9 repelling beads joined by 12 springs

Classical beads a to i move in three dimensions. Each of the springs ab, ad, bc, bd, be, cd, ef, fg, fh, fi, gh, hi has the energy r²/2, and each of the 36 pairs of beads adds 1/r, r being their distance. Springs can cross. Enclose the lowest energy E₀.

Bounds are rounded outwards (lower ones down, upper ones up), the best c down, and energies in other dimensions up. Gaps come from the printed bounds.

For any w > 0, 1/r ≥ m(w) − wr²/2 with m = (3/2)w^(1/3), and equality at w = 1/r³. Giving each pair a weight w leaves Σ m(w) plus a quadratic form in the positions, with the matrix Ω = L − L(w), where L is the springs' graph Laplacian and L(w) that of the weights. So Ω ⪰ 0 proves E₀ ≥ Σ m(w).

Equal weights. The degrees are 2, 4, 2, 3, 2, 4, 2, 3, 2, and det(λ − L) = λ(λ − 2)²(λ − 4)²(λ² − 5λ + 1)(λ² − 7λ + 9). Its lowest nonzero root, 0.20871, must cover the eigenvalue 9w of L(w), so w = 0.02319 and E₀ ≥ 15.39.

Paths. There are 12, 9, 6, 9 pairs at graph distances D = 1, 2, 3, 4. Try w = c/D³. By Cauchy–Schwarz a pair's r² is at most D times the sum of r² along a shortest path, so it loads each spring there by c/D², shared equally among such paths. The loads, divided by c, are
be ef: 1 + 4/4 + 6/9 + 9/16 = 3.2292
ab bc fg fi: 1 + (3/2)/4 + 1/9 + 3/16 = 1.6736
bd fh: 1 + 1/4 + 1/9 + 3/16 = 1.5486
ad cd gh hi: 1 + (1/2)/4 = 1.125
Loads up to 1 keep Ω ⪰ 0, so c ≈ 0.3097. The unrounded c gives m ≈ 1.0148, 0.5074, 0.3383, 0.2537 and E₀ ≥ 21.05. Testing Ω directly allows c = 0.3922, for 22.78.

Free weights. E is convex in the Gram matrix of the beads, so its minimum in 8 dimensions is easy to find, and its unrounded distances give the best w, here rounded down.
pairs | D | r | w | m
ab bc fg fi | 1 | 1.199 | 0.579 | 1.2502
ad cd gh hi | 1 | 0.997 | 1 | 1.5000
bd fh | 1 | 1.113 | 0.726 | 1.3481
be ef | 1 | 1.600 | 0.244 | 0.9373
ac gi | 2 | 1.862 | 0.154 | 0.8040
ae ce eg ei | 2 | 2.534 | 0.0614 | 0.5918
bf | 2 | 3.200 | 0.0305 | 0.4687
de eh | 2 | 2.713 | 0.05 | 0.5526
af bg bi cf | 3 | 4.064 | 0.0148 | 0.3683
bh df | 3 | 4.313 | 0.0124 | 0.3472
ag ai cg ci | 4 | 4.893 | 0.00853 | 0.3065
ah ch dg di | 4 | 5.154 | 0.0073 | 0.2910
dh | 4 | 5.425 | 0.00626 | 0.2764
Ω has the diagonal 0.166, 1.8, 0.166, 0.191, 1.166, 1.8, 0.166, 0.191, 0.166, and exact elimination finds only the positive pivots 0.166, 0.735, 0.02, 0.08, 0.218, 0.05, 0.03, 0.02. So E₀ ≥ 25.954. Weights of 14 digits (<0.01 s) give 25.986404, and with the best of 150 descents in 3D,
25.986404 ≤ E₀ ≤ 25.986405.

Relative to the upper bound, the gap is 41% with equal weights, 19% with paths, 12% with the best c and under 0.0001% with free weights. The relaxed optimum spans 3 dimensions (numerically), with Σx² = 42.0, 1.73, 1.73 along its principal axes. The best energies found in 1D (29.1469) and in 2D (25.9881) obey the same bound.